Bounds on the lowest ²Σu⁺ and ⁴Σu⁺ levels of LiHe₂⁴⁺ (line, R = 2 bohr)

Three electrons move in the continuum around fixed nuclei: He(1), Li and He(2) lie on a line in that order, with spacing R, where R = 2. In atomic units Ĥ = h₁ + h₂ + h₃ + 1/r₁₂ + 1/r₁₃ + 1/r₂₃, with h = −∇²/2 − 2/r_He(1) − 3/r_Li − 2/r_He(2). Energies omit the nuclear repulsion, 2·6/2 + 4/4 = 7. The point group is D∞h, of whose rotations about the z axis only multiples of 45° are used to sort the states. In each of the sectors ²Σu⁺ (transforming like z) and ⁴Σu⁺, the levels are E₀ ≤ E₁ ≤ …, with each multiplet counted once. Enclose E₀.

Bounds are rounded outwards (lower ones and ρ down, upper ones up). Percentage gaps come from the printed numbers.

The simplest bound unites the centres. With the hydrogen-like g_A = −∇²/2 − 7/r_A, h = (2/7)g_He(1) + (3/7)g_Li + (2/7)g_He(2), so dropping the repulsion and filling each g's shells gives at least −55.125 for doublets (1s² 2s) and −36.75 for quartets (1s 2s 2p). The states of h below −1.2 are counted by the eigenvalues above 1 of its Birman–Schwinger kernel. Expanding that in 1950 Sturmians, with a bound on the rest, shows that eigenvalue number 27 is at most 0.976, so there are only 26: 6×σg + 4×σu + 3×πu + 2×πg + δg + δu + φu. Gaussian orbitals |i⟩ approximate those, and 2×πu + 2×σg + πg + 2×σu more allow for correlation. Bounds on their residuals prove h ≥ Σ eᵢ|i⟩⟨i| − 1.2(1 − P), where P projects on all 36. These are the main ones used below, with their radius about the centre of charge, their mean inverse distance from each kind of centre (which shows where they sit) and their e:

orbital | √⟨r²⟩ | ⟨1/r_He(1)⟩ | ⟨1/r_Li⟩ | e
1σg | 0.582 | 0.50 | 2.99 | −6.505
1σu | 1.94 | 1.07 | 0.59 | −4.101
2σg | 2.03 | 1.13 | 0.60 | −4.006
1πu | 1.55 | 0.46 | 0.85 | −2.894
2σu | 1.8 | 0.71 | 0.85 | −2.613
3σg | 1.9 | 0.52 | 0.87 | −2.559
1πg | 2.3 | 0.50 | 0.51 | −2.189
4σg | 3.1 | 0.44 | 0.47 | −1.859
1δg | 2.4 | 0.37 | 0.49 | −1.819
3σu | 3.1 | 0.46 | 0.37 | −1.810

Without repulsion a configuration has its bare energy, the sum of its e. Bazley's projection restores part of the repulsion: by Cauchy–Schwarz, 1/r₁₂ is at least the operator that is (Q r₁₂ Q)⁻¹ on a set Q of orbital pairs and 0 elsewhere. One use of it is to split Ĥ into pairs, as half the sum of hᵢ + hⱼ + 2/rᵢⱼ. Each term is then above −9.548 (³Σu⁺) as a triplet and −10.101 (¹Σg⁺) as a singlet. That gives (3/4)(−9.548 − 10.101) ≥ −14.737 for doublets, which have on average 3/2 pairs of each kind, and (3/2)(−9.548) ≥ −14.322 for quartets, whose three pairs are all triplets. With the three projected repulsions kept together, a state with an electron outside P is only known to lie above the other two electrons' bound plus that electron's −1.2. That is a ceiling on the bounds, at −11.446 − 1.2 = −12.646 for doublets and −10.065 − 1.2 = −11.265 for quartets. With all pairs in Q, the sectors with the lowest bounds are:

sector | lowest configuration | bare | configurations | E₀ ≥
²Σu⁺ | (1σg)² 1σu | −6.505 − 6.505 − 4.101 = −17.111 | 1013 | −14.486
²Σg⁺ | (1σg)² 2σg | −6.505 − 6.505 − 4.006 = −17.016 | 1025 | −14.411
²Πu | (1σg)² 1πu | −6.505 − 6.505 − 2.894 = −15.904 | 1385 | −13.045
²Πg | (1σg)² 1πg | −6.505 − 6.505 − 2.189 = −15.199 | 1359 | −12.730
²Δg | (1σg)² 1δg | −6.505 − 6.505 − 1.819 = −14.829 | 939 | ceiling
⁴Σu⁺ | 1σg 1σu 2σg | −6.505 − 4.101 − 4.006 = −14.612 | 430 | −13.277
⁴Πg | 1σg 1σu 1πu | −6.505 − 4.101 − 2.894 = −13.500 | 645 | −11.854
⁴Πu | 1σg 2σg 1πu | −6.505 − 4.006 − 2.894 = −13.405 | 629 | −11.795
⁴Σg⁺ | 1σg 1σu 2σu | −6.505 − 4.101 − 2.613 = −13.219 | 412 | −11.636
⁴Δu | 1σg 1σu 1δg | −6.505 − 4.101 − 1.819 = −12.425 | 425 | ceiling

The next bare energies in ²Σu⁺ are (1σg)² 2σu at −15.623, (1σg)² 3σu at −14.820 and 1σg 1σu 2σg at −14.612. The next bare energies in ⁴Σu⁺ are 1σg 1σu 3σg at −13.165, 1σg 2σg 2σu at −13.124 and 1σg 1σu 4σg at −12.465. With Q limited to pairs of the lowest orbitals (38 s in all), the ceiling and the first two levels' bounds are:

orbitals | ²Σu⁺ ceiling | E₀ ≥ | E₁ ≥ | ⁴Σu⁺ ceiling | E₀ ≥ | E₁ ≥
2 | −12.847 | −14.726 | −14.261 | −11.712 | −14.105 | −13.126
3 | −12.831 | −14.708 | −14.245 | −11.296 | −13.338 | −12.656
5 | −12.826 | −14.703 | −14.240 | −11.296 | −13.338 | −12.656
7 | −12.784 | −14.639 | −13.395 | −11.275 | −13.308 | −11.935
12 | −12.777 | −14.630 | −13.388 | −11.274 | −13.299 | −11.815
18 | −12.765 | −14.614 | −13.251 | −11.272 | −13.295 | −11.700
26 | −12.764 | −14.610 | −13.245 | −11.270 | −13.290 | −11.694
31 | −12.694 | −14.540 | −13.233 | −11.269 | −13.286 | −11.680
36 | −12.646 | −14.486 | −13.223 | −11.265 | −13.277 | −11.660

For a normalized ψ of K symmetrized correlated Gaussians, λ = ⟨Ĥ⟩ is an upper bound and r = (Ĥ − λ)ψ is the residual. If λ < ρ ≤ E₁, then (Ĥ − E₀)(Ĥ − ρ) ≥ 0, which gives Temple's E₀ ≥ λ − ‖r‖²/(ρ − λ). Even with half its kinetic energy, h is certified to stay above −12.9. So with T the electrons' kinetic energy and any s > 0, Ĥ + c ≥ (T + s)/2 for c = 38.7 + s/2. Dividing the product by Ĥ + c discounts the residual's short wavelengths, and gives the weighted bound E₀ ≥ λ − μ(ρ + c)/(ρ − λ) for a certified μ ≥ 2⟨r|(T + s)⁻¹|r⟩. Both norms are rounded up far enough to cover the rounding of λ.

²Σu⁺ has ρ = −13.223, s = 10 and c = 43.7:

K | λ | ‖r‖² | μ | Temple's bound | weighted bound | seconds
2 | −13.818 | 40.2 | 0.620 | −81.4 | −45.576 | 0.2
4 | −14.149 | 30.2 | 0.256 | −46.8 | −22.575 | 0.4
8 | −14.262 | 22.8 | 0.101 | −36.3 | −17.225 | 0.9
16 | −14.306 | 14.3 | 0.0398 | −27.6 | −15.427 | 2.4
32 | −14.326 | 8.66 | 0.0142 | −22.18 | −14.719 | 6.0
64 | −14.3321 | 4.74 | 0.00361 | −18.61 | −14.4313 | 22
128 | −14.3335 | 2.46 | 0.000716 | −16.55 | −14.3532 | 83

In the last row ρ − λ = 1.1105, so the weighted bound subtracts 0.000716·30.477/1.1105 ≤ 0.0197.

⁴Σu⁺ has ρ = −11.66, s = 10 and c = 43.7:

K | λ | ‖r‖² | μ | Temple's bound | weighted bound | seconds
2 | −12.751 | 33.6 | 0.662 | −43.6 | −32.193 | 0.2
4 | −13.113 | 25.4 | 0.223 | −30.6 | −18.031 | 0.4
8 | −13.216 | 17.8 | 0.0712 | −24.7 | −14.683 | 1.0
16 | −13.248 | 10.8 | 0.0187 | −20.05 | −13.626 | 2.4
32 | −13.2567 | 4.63 | 0.00441 | −16.16 | −13.3452 | 6.6
64 | −13.2588 | 2.55 | 0.000850 | −14.86 | −13.2759 | 23
128 | −13.25918 | 1.27 | 0.000153 | −14.054 | −13.26225 | 86

In the last row ρ − λ = 1.59918, so the weighted bound subtracts 0.000153·32.04/1.59918 ≤ 0.00307.

Here are the lower bounds together. In brackets is each one's gap to the best upper bound, relative to the ionization energy (the ion's ground energy, from a separate trial function, less this level's upper bound: −11.303 + 14.333 = 3.030 for ²Σu⁺) and the mean electron repulsion (1.312 for ⁴Σu⁺).

method | ²Σu⁺ | ⁴Σu⁺
united centres | −55.125 (1346%) | −36.75 (1790%)
bare | −17.111 (92%) | −14.612 (103%)
pairs | −14.737 (13%) | −14.322 (81%)
Bazley, 36 orbitals | −14.486 (5.0%) | −13.277 (1.4%)
Temple | −16.55 (73%) | −14.054 (61%)
weighted | −14.3532 (0.65%) | −13.26225 (0.23%)
E₀ ∈ | [−14.3532, −14.3335] | [−13.26225, −13.25918]

⁴Σu⁺ − ²Σu⁺ is in [1.07125, 1.09402], and the first row whose bound on ⁴Σu⁺ proves that order is "pairs". Adding 7 for the centres puts ²Σu⁺ above −7.354, at least 1.868 above separated ground-state Li⁺ + He⁺ + He²⁺ (at most −(3 − 5/16)² − 2 ≤ −9.222, by a screened 1s² trial function). Adding 7 for the centres puts ⁴Σu⁺ above −6.263, at least 2.237 above separated ground-state Li²⁺ + He⁺ + He⁺ (−9/2 − 2 − 2 = −8.5). With only ²Σg⁺ ≥ −14.411 from Bazley's projection, this does not prove ²Σu⁺ to be the lowest doublet. The lowest quartet is ⁴Σu⁺, as the same methods give ⁴Πg ≥ −11.854, ⁴Πu ≥ −11.795, ⁴Σg⁺ ≥ −11.636 and at least −11.265 in every other sector. The last trial functions have these means, which are not bounds (Σ runs over the electrons or their pairs, and equivalent centres are averaged):

state | kinetic energy | r₁₂ | Σ1/rᵢⱼ | Σ1/r_He(1) | Σ1/r_Li
²Σu⁺ | 9.110 | 1.75 | 2.528 | 2.151 | 5.789
⁴Σu⁺ | 8.764 | 2.69 | 1.312 | 2.765 | 4.092